²⁴Na in the p1/2–s1/2–d5/2 shell model with a surface delta force, spin 0

²⁴Na is modelled as five protons and seven neutrons outside an inert ¹²C core, in the finite basis of the orbits 0p1/2, 1s1/2 and 0d5/2 at ε = 0, 3.1 and 3.9 MeV. They interact only through the surface delta force −4πA δ(Ω₁₂), with all radial integrals set to 1 and A = 1.2 MeV for pairs of isospin 0 and 0.8 MeV for isospin 1. Bound E, the lowest of the 175 levels with spin I = 0 and either parity.

Bounds are rounded outwards (lower ones down, upper ones up). Gaps come from the printed numbers.

Diagonal elements of the interaction V, in MeV:
p1/2–p1/2, J = 0, 1: −0.80, −1.20
p1/2–s1/2, J = 0, 1: −2.40, −1.60 (T = 0) and 0, −0.53 (T = 1)
p1/2–d5/2, J = 2, 3: −2.40, −1.37 (T = 0) and 0, −0.69 (T = 1)
s1/2–s1/2, J = 0, 1: −0.80, −1.20
s1/2–d5/2, J = 2, 3: −0.96, −2.40 (T = 0) and −0.96, 0 (T = 1)
d5/2–d5/2, J = 0…5: −2.40, −1.95, −0.55, −1.10, −0.23, −1.71
Between J = 0 pairs in p1/2, s1/2, d5/2, V ≈ [−0.80, −0.80, −1.39; −0.80, −0.80, −1.39; −1.39, −1.39, −2.40].

Average over all determinants of protons (p1/2)² (s1/2)² (d5/2)¹, neutrons (p1/2)² (s1/2)² (d5/2)³. Pair counts times means of the unrounded V, isospin 0 then 1, are 3·(−1.200) + 3·(−0.800) for p1/2–p1/2, 4·(−1.800) + 12·(−0.400) for p1/2–s1/2, 4·(−1.800) + 12·(−0.400) for p1/2–d5/2, 3·(−1.200) + 3·(−0.800) for s1/2–s1/2, 4·(−1.800) + 12·(−0.400) for s1/2–d5/2 and 1.75·(−1.543) + 4.25·(−0.480) for d5/2–d5/2. With Σε = 28, this centroid, taken without regard to spin, is −24.74.

H is the sum over 66 pairs of V + (ε₁ + ε₂)/11, whose lowest eigenvalues, with their (J, T), are at least −3.483 (0⁺, 1), −3.004 (1⁺, 0), −2.812 (3⁺, 0), −2.119 (0⁻, 0), −2.046 (2⁻, 0) and −1.319 (1⁻, 0). So E ≥ 66·(−3.483) ≥ −229.88. By Yang's bound one pair state holds at most 12·10/(2·20) = 3 pairs, so filling the multiplets gives E ≥ 9·(−3.483) + 9·(−3.004) + 21·(−2.812) + 3·(−2.119) + 15·(−2.046) + 9·(−1.319) ≥ −166.36.

Minimizing ⟨H⟩ over two-body density matrices that obey necessary conditions gives a lower bound. Coupled to good angular momentum, the matrix has 30 entries, with ⟨I²⟩ = 0 and ⟨T²⟩ ≥ 2. D, Q and G require ⟨O†O⟩ ≥ 0 for O = aa, a†a† and a†a, and T1 and T2 require ⟨O†O + OO†⟩ ≥ 0 for a†a†a† and a†a†a, in blocks labelled by the rank, parity and isospin of O. Where a row's optimum clearly violates a block not yet imposed, one is named. The last row gives up isospin averaging, to fix exactly Z = 5 valence protons.
conditions | blocks, largest size | E ≥ | gap | violated eigenvalue | time
D | 16, 3 | −172.04 | 2484% | G(1⁺, 0): −8.8 | 20 ms
DQ | 32, 3 | −84.38 | 946% | G(1⁺, 0): −3.0 | 30 ms
DG | 36, 3 | −44.77 | 251% | Q(1⁺, 0): −0.20 | 40 ms
DQG | 52, 3 | −43.30 | 226% | T2(3/2⁺, 1/2): −0.28 | 40 ms
+T1 | 75, 8 | −39.58 | 160% | T2(3/2⁺, 1/2): −0.17 | 80 ms
+T2 | 102, 24 | −36.52 | 107% | – | 0.3 s
+sharp Z | 110, 48 | −36.28 | 102% | – | 1 s
From above, diagonalization in the better parity sector (1,880 states, 1 s) gives −30.44. So −36.28 ≤ E ≤ −30.44 MeV, with the lower bound from the +sharp Z row, whose own certificate isn't printed. Gaps to that upper bound are shares of 5.70 MeV, the trial state's gain below the centroid.

In the trial state, the DQG certificate's squares make up its gap of 12.86 MeV (G 80%, Q 20%). Of its 20 G blocks, these matter most. Listed, from unrounded values, are the lowest eigenvalue at the DQ optimum, the MeV lost if the block is dropped, its squares' value in the trial state, and the main transitions in its leading square (where that is well determined).
block | eigenvalue | loss | value | transitions
(3⁺, 0) | −1.70 | 3.8 | 3.00 | 41% d5/2→s1/2, 34% s1/2→d5/2, 25% d5/2→d5/2
(1⁺, 1) | −1.11 | 1.3 | 2.14 | 47% p1/2→p1/2, 30% d5/2→d5/2, 23% s1/2→s1/2
(3⁺, 1) | −0.27 | 1.3 | 2.88 | 37% d5/2→d5/2, 33% d5/2→s1/2, 30% s1/2→d5/2
(1⁺, 0) | −2.95 | 1.3 | 0.08 | –
(3⁻, 0) | −1.30 | 0.66 | 0.22 | 85% d5/2→p1/2, 15% p1/2→d5/2
(2⁺, 1) | −0.27 | 0.57 | 1.65 | 36% d5/2→s1/2, 34% d5/2→d5/2, 30% s1/2→d5/2
(1⁻, 0) | −2.25 | 0.17 | 0.11 | 88% s1/2→p1/2, 12% p1/2→s1/2
(0⁻, 1) | −0.50 | 0.16 | 0.21 | 90% s1/2→p1/2, 10% p1/2→s1/2

The orbits' occupations (uncertified), and the number of pairs in the fullest J = 0 isotriplet:
optimum | p1/2 | s1/2 | d5/2 | pairs
DQ | 2.84 | 2.03 | 7.13 | 19.54
DQG | 3.75 | 2.14 | 6.11 | 3.54
+T1 | 3.30 | 2.75 | 5.96 | 3.36
+T2 | 3.77 | 2.62 | 5.62 | 3.06
diagonalization | 3.81 | 2.11 | 6.08 | 3.01

The lowest level of each of these spins, with the same H, has these two lower bounds and upper bound:
I | DQG | +T2, proton number fixed exactly | E ≤
0 | −43.30 | −36.28 | −30.44
1 | −43.20 | −36.08 | −32.68
2 | −42.97 | −35.67 | −32.65
3 | −42.59 | −35.01 | −31.64
4 | −42.04 | −34.08 | −31.88
5 | −41.31 | −32.82 | −30.87
6 | −40.34 | −31.25 | −29.22
These figures can't order I = 0, 2, 3, 4 or 5 against I = 1. Above the I = 1 level, I = 6 lies at 1.43 to 6.86 MeV.